Ground-state conditions that use the Hamiltonian: 6 electrons in 5 orbitals of formyl cyanide with its C2–C3 bond stretched to 1.95 Å

Formyl cyanide (C₂HNO, SMILES O=CC#N, with its heavy atoms numbered from the left), with its C2–C3 bond stretched from 1.45 to 1.95 Å. It lies in the xy plane. Bond lengths in Å: C3–N 1.15. We keep 6 electrons in 5 localized RHF/6-31G orbitals, and freeze the other 22. Filled in the mean field: 1 = σ(C2–C3), 2 = p(O), 3 = πz(C3–N). Empty: 4 = πz*(C3–N), 5 = σ*(C2–C3).

H = Σ h_pq E_pq + ½ Σ (pq|rs)(E_pq E_rs − δ_qr E_ps), where E_pq = a_p†a_q + b_p†b_q, and a and b annihilate up and down electrons. Our bounds are for this finite model, defined by these rounded integrals, with h_pq = h_qp, (pq|rs) = (qp|rs) = (rs|pq) and all others zero. All energies are in millihartree.
h11 = −2461, h22 = −2208, h33 = −2021, h44 = −1697, h55 = −1973, h12 = 63, h15 = 84, h25 = 43, h34 = −208
(11|11) = 568, (11|22) = 274, (11|33) = 353, (11|44) = 391, (11|55) = 517, (22|22) = 726, (22|33) = 165, (22|44) = 173, (22|55) = 379, (33|33) = 516, (33|44) = 526, (33|55) = 302, (44|44) = 559, (44|55) = 331, (55|55) = 564
(12|12) = 10, (13|13) = 23, (14|14) = 36, (15|15) = 141, (23|23) = 1, (24|24) = 1, (25|25) = 63, (34|34) = 160, (35|35) = 10, (45|45) = 18
(11|12) = 3, (11|15) = −48, (11|25) = −66, (11|34) = 108, (22|12) = −9, (22|15) = 68, (22|25) = 123, (22|34) = 29, (33|12) = 19, (33|15) = −89, (33|25) = −35, (33|34) = −36, (44|12) = 22, (44|15) = −105, (44|25) = −40, (44|34) = −26, (55|12) = −17, (55|15) = 40, (55|25) = −50, (55|34) = 84
(12|15) = −34, (12|25) = 7, (12|34) = 7, (13|14) = 28, (13|23) = 4, (13|24) = 5, (13|35) = −14, (13|45) = −19, (14|23) = 4, (14|24) = 6, (14|35) = −18, (14|45) = −25, (15|25) = 1, (15|34) = −38, (23|24) = 1, (23|35) = −2, (23|45) = −3, (24|35) = −3, (24|45) = −4, (25|34) = −13, (35|45) = 13

We want to raise a lower bound on the energy E of the lowest singlet by using that it is an eigenstate, and not just any state. The variational 2-RDM (two-electron reduced density matrix) lower bound, or bootstrap, is a semidefinite program. Its unknowns are the one- and two-body moments (expectation values), and it minimizes ⟨H⟩ under conditions that the true state meets. The moments that it finds, the minimizer, need not be those of any state. They can be taken real, and averaged over spin rotations and the changes of orbitals' signs that leave H unchanged. They obey the sum rules ⟨N⟩ = 6, ⟨E_pq N⟩ = 6⟨E_pq⟩ and ⟨S²⟩ = 0, with ⟨b_p†a_q S₊⟩ = 0 since S₊ = Σ a_p†b_p annihilates a singlet. The usual conditions are ⟨O†O⟩ ≥ 0 for every O that removes two electrons (the P condition), adds two (Q) or moves one (G), and each splits into a singlet and a triplet block by the spin of O. We first tried the removal, attachment and spin-flip conditions below on top of P, Q and G, with thresholds just under the exact ones, but together they closed under 1% of the gap. So, to give them more to do, we start with G alone. At each step we try further conditions, going on to larger ones, up to a limit, if none gains much. We shortlist them by their results, and from that list keep the cheapest that gains at least three quarters as much as the best.

For orbital 1, say, α1 = a1†a1, β1 = b1†b1, α1′ = 1 − α1, n1 = E11, m1 = 2 − n1, S1 is its spin, and z1 and d1 project on zero and double occupation. A configuration lists the number of electrons in each orbital. The upper bound comes from a trial state, here the lowest singlet eigenvector, at −8524.715. Its main configurations, with their weights rounded down, are 22200 94.5%, 22020 3.0%, 02202 1.5%, 12111 0.44%, 20202 0.15%, 02022 0.06%. Numbers are computed in floating point unless they are called proved. Proved bounds are rounded outwards. Unproved energies and gains can be off by 1 in their last digit, as we round them so that they add up. Working uses the printed numbers, an expectation value given without working uses the unrounded moments, and a 0 may be a small number rounded.

If O takes the state into sectors whose energies are all at least E + Δ, then ⟨O†[H, O]⟩ ≥ Δ⟨O†O⟩. With O a combination of single annihilators (removal) or creators (attachment), this is a matrix condition on the two-body moments, as in the extended Koopmans theorem. For spin flips, O is a combination of the a_p†b_q, and we add the same inequality for O†, which cancels the three-body terms.

We need proved thresholds Δ. The trial state proves E ≤ −8524.714, and P, Q and G prove these bounds on the neighbouring sectors, all rounded outwards.
Removing an electron gives a doublet, at least −8048.191. So removal energies are at least −8048.191 − (−8524.714) ≥ 476.
Adding an electron gives a doublet, at least −8315.869. So attachment energies are at least −8315.869 − (−8524.714) ≥ 208.
Flipping a spin gives a triplet, at least −8339.976. So spin-flip energies are at least −8339.976 − (−8524.714) ≥ 184.

Step 1. G alone gives −8542.239, which leaves a gap of 17.524. We show a few of the moments, rounded, in units of 10⁻³. We mostly pick ones that differ a lot from the trial state's, or that a test below depends on.
moment | meaning | trial state | minimizer
m2 | holes in p(O) | 4 | 20
m1m2 | holes in σ(C2–C3) times holes in p(O) | 0 | 34
m3n5 | holes in πz(C3–N) times electrons in σ*(C2–C3) | 8 | 96
n4n5 | electrons in πz*(C3–N) times electrons in σ*(C2–C3) | 8 | 111
S2·S3 | spin correlation of p(O) and πz(C3–N) | 0 | −15
E41² | a pair from σ(C2–C3) to πz*(C3–N) | −38 | −294
E51² | a pair from σ(C2–C3) to σ*(C2–C3) | −250 | −336
Against the trial state, the minimizer changes the terms of H that move no electrons by +16.43. Among the others, it saves most on moving a pair from σ(C2–C3) to σ*(C2–C3) (−12.11), then a pair from σ(C2–C3) to πz*(C3–N) (−9.21), then a pair from p(O) to σ*(C2–C3) (−7.66).
With K = n4 + n5 electrons excited, ⟨K(K − 1)⟩/⟨K⟩ would be 1 for double excitations alone. It is 1.05 in the trial state and 2.44 in the minimizer, whose excitations come in larger bunches.

The largest Δ at which each condition holds in the trial state is 530 for removal, 226 for attachment and 275 for spin flips, and in the minimizer 529, 238 and 21. That leaves out the eigenvectors of the right-hand side's matrix with eigenvalues under 0.0001.

At each step we search separately for broken removal, attachment and spin-flip inequalities, and reserve up to two numbered tests for them in this step, and up to one in each later step, even if other kinds of test promise more. To find the other numbered tests, we scan thousands of simple inequalities at the minimizer, and pick a few that it breaks, favouring short ones with a large estimated gain.

(1) This tests the energy of flipping a spin in p(O) and πz(C3–N), with O = a2†b2 − a3†b3. We write out the commutator's largest terms, with the moments as plain numbers, and add the others last.
⟨[O†, [H, O]]⟩ = ⟨38 E51E43 + (116/3) E52E43 + 123 E52m2 + 38 E51E34 − 91 E21 − (121/3) E52m3 + 40 E52n4 + …⟩ = 38(0.0512) + (116/3)(0.0337) + 123(0.006) + 38(−0.0189) − 91(−0.0056) − (121/3)(−0.0115) + 40(−0.0101) + (−0.3) ≈ 3.54
⟨O†O + OO†⟩ = ⟨m2 + m3 − 2 z2 − 2 z3 − (8/3) S2·S3⟩ = 0.0816
With Δ = 184, ⟨[O†, [H, O]]⟩ − Δ⟨O†O + OO†⟩ = 3.54 − 184(0.0816) ≈ −11.47, which is impossible. The trial state gives 3.98. Mixing in 11.47/15.45 ≈ 74% of the trial state would repair it, so alone it can close at most that much of the gap.

Erdahl's T2 condition is ⟨O†O + OO†⟩ ≥ 0 for any sum O of products of a creator followed by two annihilators. The three-body terms cancel.
(2) This tests the amplitude for moving a pair from σ(C2–C3) to σ*(C2–C3) with the T2 operators u = E21a1, v = E24a4 and w = E25a5, writing (u,v) for ⟨u†v + vu†⟩.
(u,u) = ⟨½ m2 + z1 − ½ m1m2⟩ = ½(20) + 23 − ½(34) = 16
(v,v) = ⟨1 − ½ m2 − n4 + d4 + ½ m2n4⟩ = 1000 − ½(20) − 78 + 39 + ½(21) = 961.5
(w,w) = ⟨1 − ½ m2 − n5 + d5 + ½ m2n5⟩ = 1000 − ½(20) − 75 + 37 + ½(45) = 974.5
(u,v) = ⟨½ E41²⟩ = ½(−294) = −147
(u,w) = ⟨½ E51²⟩ = ½(−336) = −168
(v,w) = ⟨½ E54²⟩ = ½(18) = 9
For O = 8u + v + w, (O,O) = 64(16) + 961.5 + 974.5 + 16(−147) + 16(−168) + 2(9) = −2062, which is impossible. The trial state gives 817. So alone it can close at most 2062/2879 ≈ 72% of the gap.

T1 is like T2, but for products of three annihilators. Three sets in braces give the orbitals for each of O's three factors.
A condition's cost is its number of Lagrange multipliers: one for an equation or inequality, and r(r + 1)/2 for each spin block with r rows, which makes 1000 for P, Q and G. Its least eigenvalue is that of its matrix at the current minimizer, in the moments' units, with a row for each distinct product of operators. Its gain is the rise in the bound when we add it and solve again.
To search for good orbitals for a type of condition, we estimate the gains of many choices, solve with up to three of the most promising, and list the best. Other candidates may just take the orbitals of a numbered test. In all we solve with 14 conditions, and list 12.
condition | cost | least eigenvalue | gain
(2) alone | 1 | – | 4.777
(1) alone | 1 | – | 0.980
attachment energies ≥ 208 | 15 | – | 0.000
removal energies ≥ 476 | 15 | – | 0.000
T1 on {5}{1,4}{1,2,4} | 42 | −21 | 2.703
T2 on {4,5}†{3}{4,5} | 46 | −6.3 | 0.808
T2 on {2}†{1,4,5}{1,4,5} | 51 | −33 | 6.948
triplet P | 55 | 0.98 | 0.000
triplet Q | 55 | −4.9 | 2.078
singlet P | 120 | −62 | 5.376
singlet Q | 120 | −79 | 13.213
spin-flip energies ≥ 184 | 325 | – | 1.531
We keep singlet Q, and the gap falls to 4.311.

Step 2. The unit is now 10⁻⁴.
moment | meaning | trial state | minimizer
m1n4 | holes in σ(C2–C3) times electrons in πz*(C3–N) | 88 | 260
m3n4 | holes in πz(C3–N) times electrons in πz*(C3–N) | 1316 | 1406
n4n5 | electrons in πz*(C3–N) times electrons in σ*(C2–C3) | 80 | 259
S1·S3 | spin correlation of σ(C2–C3) and πz(C3–N) | −34 | −2
E51² | a pair from σ(C2–C3) to σ*(C2–C3) | −2502 | −2697
⟨K(K − 1)⟩/⟨K⟩ is 1.35, against 1.05 in the trial state.

(3) This tests the amplitude for moving two electrons from σ(C2–C3) and πz*(C3–N) to πz(C3–N) and σ*(C2–C3) with the T1 operators u = b1a3a4, v = a1b3a4 and w = a3b3a5.
(u,u) = ⟨β1α3α4 + β1′α3′α4′⟩ = ⟨½ n4 + ¼ m1m3 − ¼ m1n4 − ¼ m3n4 − ⅓ S1·S3 − ⅓ S1·S4 + ⅓ S3·S4⟩ = −4, which is already impossible
(v,v) = ⟨α1β3α4 + α1′β3′α4′⟩ = ⟨½ n4 + ¼ m1m3 − ¼ m1n4 − ¼ m3n4 − ⅓ S1·S3 + ⅓ S1·S4 − ⅓ S3·S4⟩ = 5
(w,w) = ⟨α3β3α5 + α3′β3′α5′⟩ = ⟨½ n5 + z3 − ½ m3n5⟩ = 478
(u,v) = ⟨−a1†b3†b1a3⟩ = ⟨⅔ S1·S3⟩ = −1
(u,w) = ⟨−a5†b3†b1a4⟩ = ⟨−⅓ E31E54 − ⅙ E51E34⟩ = −101
(v,w) = ⟨a3†a5†a4a1⟩ = ⟨⅙ E31E54 − ⅙ E51E34⟩ = 109
For O = 3u − 2v + w, (O,O) = 9(−4) + 4(5) + 478 − 12(−1) + 6(−101) − 4(109) = −568, which is impossible. The trial state gives 51.

(4) X = n4 − m3, the electrons in πz(C3–N) and πz*(C3–N) less 2, takes integer values, so X² ≥ X.
⟨X⟩ = ⟨n4 − m3⟩ = 741 − 697 = 44
⟨X²⟩ = ⟨m3 + n4 + 2 z3 + 2 d4 − 2 m3n4⟩ = 697 + 741 + 2(347) + 2(347) − 2(1406) = 14
⟨½X(X − 1)⟩ = ½(14) − ½(44) = −15, which is impossible. The trial state gives 4.9.

We can ask that a few orbitals have a positive reduced density matrix, with only the electron numbers and spins that the other orbitals can complete. Its higher moments are new unknowns, shared with any other condition on those orbitals. The stability condition is ⟨[O†, [H, O]]⟩ ≥ 0 for every combination O of the E_pq, which keeps N and S and so can't lower the energy. A density matrix has a row for each allowed state. Higher moments are chosen to make the least eigenvalue as large as possible, even where kept conditions share them.
We solve with 13 conditions, and list 12.
condition | cost | least eigenvalue | gain
(3) with any coefficients | 6 | −41 | 1.650
T2 on {1,5}†{3}{4} | 13 | −14 | 0.275
removal energies ≥ 476 | 15 | – | 0.000
density matrix of {3,4} | 15 | −1.9 | 0.164
attachment energies ≥ 208 | 15 | – | 0.000
T1 on {3}{3,4}{1,2,5} | 51 | −44 | 1.867
T2 on {2}†{1,4,5}{1,4,5} | 51 | 15 | 0.000
triplet P | 55 | −14 | 0.087
triplet Q | 55 | −26 | 0.367
singlet P | 120 | −178 | 0.835
stability condition | 325 | – | 0.000
spin-flip energies ≥ 184 | 325 | – | 0.000
The last addition has cut the gain of T2 on {2}†{1,4,5}{1,4,5} from 6.948 to 0.000. We keep (3) with any coefficients, and the gap falls to 2.661.

Step 3.
moment | meaning | trial state | minimizer
m1n4 | holes in σ(C2–C3) times electrons in πz*(C3–N) | 88 | 244
m3n4 | holes in πz(C3–N) times electrons in πz*(C3–N) | 1316 | 1378
n4n5 | electrons in πz*(C3–N) times electrons in σ*(C2–C3) | 80 | 217
E41² | a pair from σ(C2–C3) to πz*(C3–N) | −378 | −994
E13E54 | electrons from πz(C3–N) to σ(C2–C3) and from πz*(C3–N) to σ*(C2–C3) | 34 | 97
⟨K(K − 1)⟩/⟨K⟩ is 1.29, against 1.05 in the trial state.

(5) This tests the amplitude for moving two electrons from πz(C3–N) and πz*(C3–N) to σ(C2–C3) and σ*(C2–C3) with the T1 operators u = a1a4b5, v = a3a4b4 and w = a3a5b5.
(u,u) = ⟨α1α4β5 + α1′α4′β5′⟩ = ⟨½ m1 − ¼ m1n4 − ¼ m1n5 + ¼ n4n5 + ⅓ S1·S4 − ⅓ S1·S5 − ⅓ S4·S5⟩ = ½(426) − ¼(244) − ¼(769) + ¼(217) + ⅓(1) − ⅓(−5) − ⅓(−29) ≈ 25.7
(v,v) = ⟨α3α4β4 + α3′α4′β4′⟩ = ⟨½ m3 + d4 − ½ m3n4⟩ = ½(694) + 348 − ½(1378) = 6
(w,w) = ⟨α3α5β5 + α3′α5′β5′⟩ = ⟨½ m3 + d5 − ½ m3n5⟩ = ½(694) + 195 − ½(163) = 460.5
(u,v) = ⟨a1†b5†b4a3⟩ = ⟨⅓ E13E54 + ⅙ E53E14⟩ = ⅓(97) + ⅙(−67) ≈ 21.2
(u,w) = ⟨a3†a5†a4a1⟩ = ⟨⅙ E31E54 − ⅙ E51E34⟩ = ⅙(376) − ⅙(−233) = 101.5
(v,w) = ⟨a5†b5†b4a4⟩ = ⟨½ E54²⟩ = ½(−48) = −24
For O = 5u − 5v − w, (O,O) = 25(25.7) + 25(6) + 460.5 − 50(21.2) − 10(101.5) + 10(−24) = −1062, which is impossible. The trial state gives 192. So alone it can close at most 1062/1254 ≈ 85% of the gap.

(6) This tests the amplitude for moving two electrons from πz(C3–N) and πz*(C3–N) to σ(C2–C3) and σ*(C2–C3) with the Q operators u = b3†b4† and v = b1†b5†.
⟨u†u⟩ = ⟨β3′β4′⟩ = ⟨½ m3 − ¼ m3n4 + ⅓ S3·S4⟩ = ½(694) − ¼(1378) + ⅓(−8) ≈ −0.2, which is already impossible
⟨v†v⟩ = ⟨β1′β5′⟩ = ⟨½ m1 − ¼ m1n5 + ⅓ S1·S5⟩ = ½(426) − ¼(769) + ⅓(−5) ≈ 19.1
⟨u†v⟩ = ⟨b1†b5†b4b3⟩ = ⟨⅙ E13E54 − ⅙ E53E14⟩ = ⅙(97) − ⅙(−67) ≈ 27.3
For O = 2u − v, ⟨O†O⟩ = 4(−0.2) + 19.1 − 4(27.3) ≈ −91, which is impossible. The trial state gives 28.5. So alone it can close at most 91/119.5 ≈ 76% of the gap.

Braces limit O to some orbitals.
We solve with 13 conditions, and list 12.
condition | cost | least eigenvalue | gain
(6) alone | 1 | – | 0.167
(5) alone | 1 | – | 0.278
(5) with any coefficients | 6 | −22 | 0.287
attachment energies ≥ 208 | 15 | – | 0.000
removal energies ≥ 476 | 15 | – | 0.000
T1 on {1,3,4} | 37 | −28 | 0.702
T2 on {4,5}†{5}{1,4} | 46 | −24 | 0.163
T1 on {3}{3,4}{1,2,5} | 51 | −17 | 0.217
triplet P | 55 | −8.0 | 0.033
triplet Q | 55 | −21 | 0.231
singlet P | 120 | −130 | 0.534
spin-flip energies ≥ 184 | 325 | – | 0.000
We keep T1 on {1,3,4}, and the gap falls to 1.959.

Step 4.
moment | meaning | trial state | minimizer
m1n4 | holes in σ(C2–C3) times electrons in πz*(C3–N) | 88 | 158
m3n4 | holes in πz(C3–N) times electrons in πz*(C3–N) | 1316 | 1370
n4n5 | electrons in πz*(C3–N) times electrons in σ*(C2–C3) | 80 | 155
E52² | a pair from p(O) to σ*(C2–C3) | −797 | −927
E54² | a pair from πz*(C3–N) to σ*(C2–C3) | 66 | −63
Against the trial state, the minimizer changes the terms of H that move no electrons by +3.23. Among the others, it saves most on moving a pair from p(O) to σ*(C2–C3) (−0.82), then a pair from πz(C3–N) to πz*(C3–N) (−0.73), then a pair from σ(C2–C3) to πz*(C3–N) (−0.71).

T2′ extends T2 by letting each of its two squares add its own single annihilators, on any of the same orbitals, to O.
(7) This tests the amplitude for moving two electrons from σ(C2–C3) and πz*(C3–N) to πz(C3–N) and σ*(C2–C3) with the T2′ operators u = E31a5, v = E45a5, w = E54a5 and x = m1a4.
(u,u) = ⟨m1 − ½ m1m3 − ½ m1n5 + ½ m3n5 − 2 S1·S3⟩ = 84
(v,v) = ⟨½ n4 + d5 − ½ n4n5⟩ = 479
(w,w) = ⟨n5 − d5 − 2 S4·S5⟩ = 290
(x,x) = ⟨m1 + 2 z1⟩ = 745
(u,v) = ⟨½ E31E54⟩ = 204
(u,w) = ⟨E13E54⟩ = 56
(u,x) = ⟨½ E13E54⟩ = 28
(v,w) = ⟨½ E54²⟩ = −32
(v,x) = 0
(w,x) = ⟨−½ m1n5⟩ = −369
For O = 4u − 2v − 2w − x, (O,O) = 16(84) + 4(479) + 4(290) + 745 − 16(204) − 16(56) − 8(28) + 8(−32) + 4(0) + 4(−369) = −951, which is impossible. The trial state gives 529. So alone it can close at most 951/1480 ≈ 64% of the gap.

(8) This tests the amplitude for moving two electrons from πz(C3–N) and πz*(C3–N) to σ(C2–C3) and σ*(C2–C3) with the Q operators u = b3†b4†, v = b1†b5† and w = b2†b5†.
⟨u†u⟩ = ⟨β3′β4′⟩ = ⟨½ m3 − ¼ m3n4 + ⅓ S3·S4⟩ = ½(695) − ¼(1370) + ⅓(−5) ≈ 3.3
⟨v†v⟩ = ⟨β1′β5′⟩ = ⟨½ m1 − ¼ m1n5 + ⅓ S1·S5⟩ = ½(397) − ¼(737) + ⅓(−7) ≈ 11.9
⟨w†w⟩ = ⟨β2′β5′⟩ = ⟨½ m2 − ¼ m2n5 + ⅓ S2·S5⟩ = ½(66) − ¼(114) + ⅓(−4) ≈ 3.2
⟨u†v⟩ = ⟨b1†b5†b4b3⟩ = ⟨⅙ E13E54 − ⅙ E53E14⟩ = ⅙(56) − ⅙(−31) = 14.5
⟨u†w⟩ = ⟨b2†b5†b4b3⟩ = ⟨⅙ E23E54 − ⅙ E53E24⟩ = ⅙(32) − ⅙(−21) ≈ 8.8
⟨v†w⟩ = ⟨−b2†b1 + b2†b1β5⟩ = ⟨−½ E21 + ⅙ E21n5 − ⅙ E51E25⟩ = −½(−57) + ⅙(−102) − ⅙(56) ≈ 2.2
For O = 2u − v − w, ⟨O†O⟩ = 4(3.3) + 11.9 + 3.2 − 4(14.5) − 4(8.8) + 2(2.2) = −60.5, which is impossible. The trial state gives 28.3. So alone it can close at most 60.5/88.8 ≈ 68% of the gap.

We solve with 25 conditions, and list 12. From a long list like this one we also drop some at random, but never the best of all.
condition | cost | least eigenvalue | gain
(8) alone | 1 | – | 0.067
(7) alone | 1 | – | 0.109
(7) with any coefficients | 10 | −40 | 0.128
attachment energies ≥ 208 | 15 | – | 0.000
removal energies ≥ 476 | 15 | – | 0.000
triplet Q | 55 | −11 | 0.096
triplet P | 55 | 5.6 | 0.000
singlet P | 120 | −98 | 0.445
T1 on {3,4}{1,4,5}{1,4,5} | 130 | −48 | 0.492
T1 on {1,3,4,5} | 220 | −51 | 0.794
density matrices of {1,2,5}, {1,3,5} and {1,4,5} | 273 | −5.3 | 0.898
spin-flip energies ≥ 184 | 325 | – | 0.000
We keep T1 on {1,3,4,5}, and the gap falls to 1.165.

Step 5.
moment | meaning | trial state | minimizer
m2n4 | holes in p(O) times electrons in πz*(C3–N) | 9 | 62
m3n4 | holes in πz(C3–N) times electrons in πz*(C3–N) | 1316 | 1346
n4n5 | electrons in πz*(C3–N) times electrons in σ*(C2–C3) | 80 | 144
E52² | a pair from p(O) to σ*(C2–C3) | −797 | −901
E31E32 | electrons from σ(C2–C3) to πz(C3–N) and from p(O) to πz(C3–N) | 18 | 86

(9) This tests the amplitude for moving two electrons from σ(C2–C3) and p(O) to πz(C3–N) with the T1 operators u = a3b3a4, v = a1b1a4, w = a1b2a4 and x = b1a2a4.
(u,u) = ⟨α3β3α4 + α3′β3′α4′⟩ = ⟨½ n4 + z3 − ½ m3n4⟩ = 7
(v,v) = ⟨α1β1α4 + α1′β1′α4′⟩ = ⟨½ n4 + z1 − ½ m1n4⟩ = 461
(w,w) = ⟨α1β2α4 + α1′β2′α4′⟩ = ⟨½ n4 + ¼ m1m2 − ¼ m1n4 − ¼ m2n4 − ⅓ S1·S2 + ⅓ S1·S4 − ⅓ S2·S4⟩ = 325
(x,x) = ⟨β1α2α4 + β1′α2′α4′⟩ = ⟨½ n4 + ¼ m1m2 − ¼ m1n4 − ¼ m2n4 − ⅓ S1·S2 − ⅓ S1·S4 + ⅓ S2·S4⟩ = 321
(u,v) = ⟨a3†b3†b1a1⟩ = ⟨½ E31²⟩ = 51
(u,w) = ⟨a3†b3†b2a1⟩ = ⟨½ E31E32⟩ = 43
(u,x) = ⟨−a3†b3†b1a2⟩ = ⟨−½ E31E32⟩ = −43
(v,w) = ⟨−b2†b1α1′ + b2†b1α4⟩ = ⟨−½ E21m1 + ⅓ E21n4 + ⅙ E41E24⟩ = 2
(v,x) = ⟨a2†a1β1′ − a2†a1α4⟩ = ⟨½ E21m1 − ⅙ E21n4 + ⅙ E41E24⟩ = −5
(w,x) = ⟨−a1†b2†b1a2⟩ = ⟨⅔ S1·S2⟩ = −3
For O = 11u − v − w + x, (O,O) = 121(7) + 461 + 325 + 321 − 22(51) − 22(43) + 22(−43) + 2(2) − 2(−5) − 2(−3) = −1040, which is impossible. The trial state gives 417.

We solve with 15 conditions, and list 11.
condition | cost | least eigenvalue | gain
(9) with any coefficients | 10 | −9.8 | 0.197
removal energies ≥ 476 | 15 | – | 0.000
attachment energies ≥ 208 | 15 | – | 0.000
T1 on {4}{1,3}{1,2,3} | 42 | −9.8 | 0.197
triplet P | 55 | 11 | 0.000
triplet Q | 55 | −6.8 | 0.062
(9) for every choice of orbitals | 120 | – | 0.193
singlet P | 120 | −13 | 0.079
T2 on {1,2,4,5}†{3}{3,4,5} | 246 | −11 | 0.168
density matrices of {1,2,5}, {1,3,5} and {1,4,5} | 273 | −1.6 | 0.634
spin-flip energies ≥ 184 | 325 | – | 0.000
We keep the density matrices of {1,2,5}, {1,3,5} and {1,4,5}, and the gap falls to 0.531.

How much does the threshold matter? The least spin-flip energy, from the sectors' lowest eigenvalues, is 274.9. We impose the spin-flip condition with several thresholds, valid or not.
Δ | bound at the start | with our other additions
84 | −8541.409 | −8525.246
184 | −8540.708 | −8525.246
279 | −8540.186 | −8524.460
294 | over 100 above the trial state | over 100 above the trial state
374 | over 100 above the trial state | over 100 above the trial state
From Δ = 279 on, a result lies above the trial state's −8524.715. So a threshold that is only guessed can give a false bound.

Our five additions cost 656. Leaving out each addition in turn would lose 0.550, 0.000, 0.000, 0.530 and 0.634. So T1 on {1,3,4}, for one, could now be dropped. For comparison, P, Q and G leave 2.886 alone, or 0.018 with all of T2′.

For the conditions that we kept, the Lagrange multipliers write H as a constant plus terms with nonnegative expectation values (a sum-of-squares certificate, too long to print). Rounding them and the trial state, checking in exact arithmetic and rounding the result outwards proves −8525.246 ≤ E ≤ −8524.714.
Evaluating the certificate in the trial state shows where the remaining gap is, rounded so as to add up: 0.208 in G, 0.099 in singlet Q, 0.165 in T1 on {1,3,4,5} and 0.059 in the density matrices of {1,2,5}, {1,3,5} and {1,4,5}. The other conditions have under 0.001 each.